Local energies for the quantum dimer model on a graph of twelve sites and 23 bonds

The bonds ⟨ij⟩ are 1–2, 1–3, 2–3, 2–4, 2–5, 3–5, 3–6, 4–5, 4–7, 4–8, 5–6, 5–8, 5–9, 6–9, 7–8, 7–10, 8–9, 8–10, 8–11, 9–11, 9–12, 10–11, 11–12. The states are the coverings of all sites by disjoint bonds. Each way of re-pairing two dimers has amplitude −t, and adds v to the energy of the covering that allows it. Enclose the lowest eigenvalue E₀ for
  (a) t = 1; v = −3
  (b) t = 1; v = −2

Bounds are rounded outwards (lower ones down, upper ones up). Percentages come from the rounded numbers as printed.

(a) No off-diagonal element is positive, so by Perron–Frobenius some ground state is nonnegative and has every symmetry. The amplitudes are ψ₁ on [1–2 3–5 4–7 6–9 8–10 11–12], ψ₂ on [1–2 3–5 4–8 6–9 7–10 11–12], ψ₃ on [1–2 3–6 4–5 7–8 9–12 10–11], ψ₄ on [1–2 3–6 4–5 7–10 8–9 11–12], ψ₅ on [1–2 3–6 4–5 7–10 8–11 9–12], ψ₆ on [1–2 3–6 4–7 5–8 9–12 10–11], ψ₇ on [1–2 3–6 4–7 5–9 8–10 11–12], ψ₈ on [1–2 3–6 4–8 5–9 7–10 11–12], ψ₉ on [1–3 2–4 5–6 7–8 9–12 10–11], ψ₁₀ on [1–3 2–4 5–6 7–10 8–9 11–12], ψ₁₁ on [1–3 2–4 5–6 7–10 8–11 9–12], ψ₁₂ on [1–3 2–4 5–8 6–9 7–10 11–12], ψ₁₃ on [1–3 2–5 4–7 6–9 8–10 11–12], ψ₁₄ on [1–3 2–5 4–8 6–9 7–10 11–12]. On the amplitudes, H acts as
  (Hψ)₁ = −9ψ₁ − ψ₂ − ψ₇ − ψ₁₃
  (Hψ)₂ = −ψ₁ − 9ψ₂ − ψ₈ − ψ₁₄
  (Hψ)₃ = −6ψ₃ − ψ₅ − ψ₆
  (Hψ)₄ = −6ψ₄ − ψ₅ − ψ₈
  (Hψ)₅ = −ψ₃ − ψ₄ − 6ψ₅
  (Hψ)₆ = −ψ₃ − 3ψ₆
  (Hψ)₇ = −ψ₁ − 6ψ₇ − ψ₈
  (Hψ)₈ = −ψ₂ − ψ₄ − ψ₇ − 9ψ₈
  (Hψ)₉ = −3ψ₉ − ψ₁₁
  (Hψ)₁₀ = −6ψ₁₀ − ψ₁₁ − ψ₁₂
  (Hψ)₁₁ = −ψ₉ − ψ₁₀ − 6ψ₁₁
  (Hψ)₁₂ = −ψ₁₀ − 6ψ₁₂ − ψ₁₄
  (Hψ)₁₃ = −ψ₁ − 6ψ₁₃ − ψ₁₄
  (Hψ)₁₄ = −ψ₂ − ψ₁₂ − ψ₁₃ − 9ψ₁₄
The row sums are −12, −12, −8, −8, −8, −4, −8, −12, −4, −8, −8, −8, −8, −12, so E₀ ≥ −12 (Gershgorin).

For any positive ψ, the lowest level is a weighted average of the entry-by-entry ratios Hψ/ψ, as the overlap of ψ with that nonnegative ground state shows. So the least ratio is a lower bound (Barta), while ⟨H⟩ is an upper bound. ψ = (5, 6, 1, 1, 1, 1, 2, 4, 1, 1, 1, 1, 2, 4) gives Hψ = (−55, −67, −8, −11, −8, −4, −21, −45, −4, −8, −8, −11, −21, −45), with ratios of about −11, −11.17, −8, −11, −8, −4, −10.5, −11.25, −4, −8, −8, −11, −10.5, −11.25. The least gives E₀ ≥ −45/4 = −11.25, and ⟨H⟩ = (−275 − 402 − 8 − 11 − 8 − 4 − 42 − 180 − 4 − 8 − 8 − 11 − 42 − 180)/(25 + 36 + 1 + 1 + 1 + 1 + 4 + 16 + 1 + 1 + 1 + 1 + 4 + 16) = −1183/109 ≤ −10.8532.

ψ = (15, 20, 1, 3, 1, 1, 6, 14, 1, 1, 1, 3, 6, 14) gives Hψ = (−167, −223, −8, −33, −10, −4, −65, −155, −4, −10, −8, −33, −65, −155), with ratios of about −11.13, −11.15, −8, −11, −10, −4, −10.83, −11.07, −4, −10, −8, −11, −10.83, −11.07. The least gives E₀ ≥ −11.15, and ⟨H⟩ = (−2505 − 4460 − 8 − 99 − 10 − 4 − 390 − 2170 − 4 − 10 − 8 − 99 − 390 − 2170)/(225 + 400 + 1 + 9 + 1 + 1 + 36 + 196 + 1 + 1 + 1 + 9 + 36 + 196) = −587/53 ≤ −11.0754.

Hence −11.15 ≤ E₀ ≤ −11.0754, a gap of 3.6% of the trial energy's depth below the best unsymmetrized configuration (at −9). Numerically (uncertified) E₀ ≈ −11.0954, so the lower bound has 73% of the slack.

(b) Now
  (Hψ)₁ = −6ψ₁ − ψ₂ − ψ₇ − ψ₁₃
  (Hψ)₂ = −ψ₁ − 6ψ₂ − ψ₈ − ψ₁₄
  (Hψ)₃ = −4ψ₃ − ψ₅ − ψ₆
  (Hψ)₄ = −4ψ₄ − ψ₅ − ψ₈
  (Hψ)₅ = −ψ₃ − ψ₄ − 4ψ₅
  (Hψ)₆ = −ψ₃ − 2ψ₆
  (Hψ)₇ = −ψ₁ − 4ψ₇ − ψ₈
  (Hψ)₈ = −ψ₂ − ψ₄ − ψ₇ − 6ψ₈
  (Hψ)₉ = −2ψ₉ − ψ₁₁
  (Hψ)₁₀ = −4ψ₁₀ − ψ₁₁ − ψ₁₂
  (Hψ)₁₁ = −ψ₉ − ψ₁₀ − 4ψ₁₁
  (Hψ)₁₂ = −ψ₁₀ − 4ψ₁₂ − ψ₁₄
  (Hψ)₁₃ = −ψ₁ − 4ψ₁₃ − ψ₁₄
  (Hψ)₁₄ = −ψ₂ − ψ₁₂ − ψ₁₃ − 6ψ₁₄
The row sums are −9, −9, −6, −6, −6, −3, −6, −9, −3, −6, −6, −6, −6, −9, so E₀ ≥ −9.

ψ = (4, 5, 1, 2, 1, 1, 2, 4, 1, 1, 1, 2, 2, 4) gives Hψ = (−33, −42, −6, −13, −7, −3, −16, −33, −3, −7, −6, −13, −16, −33), with ratios −8.25, −8.4, −6, −6.5, −7, −3, −8, −8.25, −3, −7, −6, −6.5, −8, −8.25. The least gives E₀ ≥ −42/5 = −8.4, and ⟨H⟩ = (−132 − 210 − 6 − 26 − 7 − 3 − 32 − 132 − 3 − 7 − 6 − 26 − 32 − 132)/(16 + 25 + 1 + 4 + 1 + 1 + 4 + 16 + 1 + 1 + 1 + 4 + 4 + 16) = −754/95 ≤ −7.9368.

ψ = (11, 14, 1, 3, 1, 1, 5, 10, 1, 1, 1, 3, 5, 10) gives Hψ = (−90, −115, −6, −23, −8, −3, −41, −82, −3, −8, −6, −23, −41, −82), with ratios of about −8.18, −8.21, −6, −7.67, −8, −3, −8.2, −8.2, −3, −8, −6, −7.67, −8.2, −8.2. The least gives E₀ ≥ −115/14 ≥ −8.2143, and ⟨H⟩ = (−990 − 1610 − 6 − 69 − 8 − 3 − 205 − 820 − 3 − 8 − 6 − 69 − 205 − 820)/(121 + 196 + 1 + 9 + 1 + 1 + 25 + 100 + 1 + 1 + 1 + 9 + 25 + 100) = −4822/591 ≤ −8.1590.

Hence −8.2143 ≤ E₀ ≤ −8.1590, a gap of 2.6% of the trial energy's depth below the best unsymmetrized configuration (at −6). Numerically E₀ ≈ −8.1852, so the lower bound has 53% of the slack.